25 + 10 unequal charges on the sphere S³ with the logarithmic repulsion −ln r

35 classical particles lie on the unit sphere in ℝ⁴: 25 of kind A with charge q = 1 and 10 of kind B with charge q = 3. A pair at chord distance r has the energy qq′ times −ln r. Enclose the lowest total energy E₀.

Bounds are rounded outwards (lower ones down, upper ones up). Unless stated otherwise, gaps come from the printed bounds.

With t = x·y = 1 − r²/2, two unit charges have f(t) = −½ ln(2 − 2t). The zonal polynomials of S³ are P₁ = t, P₂ = (4t² − 1)/3, P₃ = 2t³ − t, P₄ = (16t⁴ − 12t² + 1)/5, … By the addition theorem, Σ_ij z_i z_j P_k(t_ij) ≥ 0 for any weights z.

First take z = q. Then any h = Σ c_k P_k ≤ f with c₁, c₂, … ≥ 0 gives E₀ ≥ [3025c₀ − 115h(1)]/2, as Σq = 55 and Σq² = 115. That is the Delsarte–Yudin problem for M = 605/23 ≈ 26.304 equal particles. If their low multipoles vanished, a particle's partners would have Σ t^j = M⟨t^j⟩ − 1, with the uniform average ⟨t^j⟩, that is −1, 5.5761, −1, 2.288, −1, 1.055, … The best h of degree m touches f at the nodes t of their Gauss or Radau rule, with weights w, and proves 57.5 Σ w f. The table uses the unrounded t and w.
m | t (w) | f(t) | lower bound
1 | −0.040 (25.3) | −0.3660 | −532.5
2 | −1 (4.85), 0.188 (20.45) | −0.6931, −0.2423 | −478.3
3 | −0.539 (11.82), 0.398 (13.49) | −0.5622, −0.09252 | −453.80
4 | −1 (1.55), −0.355 (12.86), 0.470 (10.89) | −0.6931, −0.4984, −0.02945 | −448.85
5 | −0.786 (4.36), −0.206 (11.46), 0.503 (9.49) | −0.6364, −0.4400, 0.003421 | −447.49

A single h touches f at the same t for all pairs, whatever their charges. Instead give pairs of the kinds a and b their own h_ab = c_ab + Σ G_k[a, b] P_k ≤ f. If the matrices G_k are positive semidefinite, each multipole term T_k = ½ Σ_ij q_i q_j G_k[a_i, a_j] P_k(t_ij) is nonnegative, and E is a constant plus Σ_pairs qq′(f − h_ab) + Σ T_k. A certificate of degree 4, checked in interval arithmetic, is
h_AA = −0.26615 + 0.6238 P₁ + 0.2877 P₂ + 0.1473 P₃ + 0.0564 P₄
h_AB = −0.26822 + 0.6073 P₁ + 0.2629 P₂ + 0.115 P₃ + 0.0344 P₄
h_BB = −0.27224 + 0.5913 P₁ + 0.2404 P₂ + 0.0911 P₃ + 0.021 P₄
The G_k pass an exact positivity test, with determinants 4.0×10⁻⁵, 4.7×10⁻⁵, 0.00019, 1.0×10⁻⁶. The constant is qq′c_ab for each pair, less ½q² Σ_k G_k[a, a] for each particle:
E₀ ≥ 300 × (−0.26615) + 750 × (−0.26822) + 405 × (−0.27224) − 12.5 × 1.1152 − 45 × 0.9438 = −447.6782.

Semidefinite programs give the best certificates. The middle columns are the dual optimum's nearest shell with at least 0.05 partners, as t (partners), and are uncertified.
degree | A around A | A around B | B around B | lower bound | seconds
1 | 0.002 (24) | −0.036 (25) | −0.076 (9) | −532.3 | 0.07
2 | 0.252 (20.02) | 0.193 (19.47) | 0.129 (7.63) | −477.9 | 0.1
4 | 0.598 (10.31) | 0.467 (9.66) | 0.34 (5.16) | −447.63 | 0.2
5 | 0.678 (7.22) | 0.494 (9.11) | 0.34 (4.91) | −445.606 | 0.2
7 | 0.687 (7.96) | 0.532 (5.27) | 0.359 (6.12) | −444.992 | 0.3
12 | 0.693 (7.96) | 0.529 (4.77) | 0.367 (6.19) | −444.925 | 0.6
20 | 0.693 (7.98) | 0.529 (4.75) | 0.367 (6.19) | −444.924 | 1.1

The best of 800 numerical descents has its nearest pairs in these ranges (up to four in a row).
pairs | t (partners) | energy of all such pairs
A around A | 0.8 to 0.61 (6.56), 0.53 (0.4), 0.37 to 0.07 (8.48), −0.04 to −0.14 (2.08) | −56.4063
A around B | 0.61 to 0.41 (6.4), 0.04 to −0.06 (4.1), −0.13 to −0.47 (8.1), −0.54 to −0.59 (2) | −272.0776
B around B | 0.39 to 0.31 (5.6), −0.32 to −0.37 (1), −0.53 to −0.56 (2.4) | −116.1985
So −444.924 ≤ E₀ ≤ −444.682. Relative to the correlation energy (the 80.93 saved over random positions), the gap is 3.5% with a single h of degree 5, and with matrices 108% at degree 1, 41% at 2, 3.6% at 4, 1.1% at 5, 0.38% at 7, 0.30% at 12 and 0.30% at 20.

From unrounded values, the last gap comes from f − h on AB pairs (24%), f − h on AA pairs (16%), T₄ (12%), T₃ (9%) and other terms, each no larger (39% in all). In the degree-20 certificate, the top eigenvectors of G₁, G₂, …, times the charges, weight a B 2.89, 2.61, 2.15, 1.51, 0.68, −0.24 times as much as an A, against the charge ratio 3.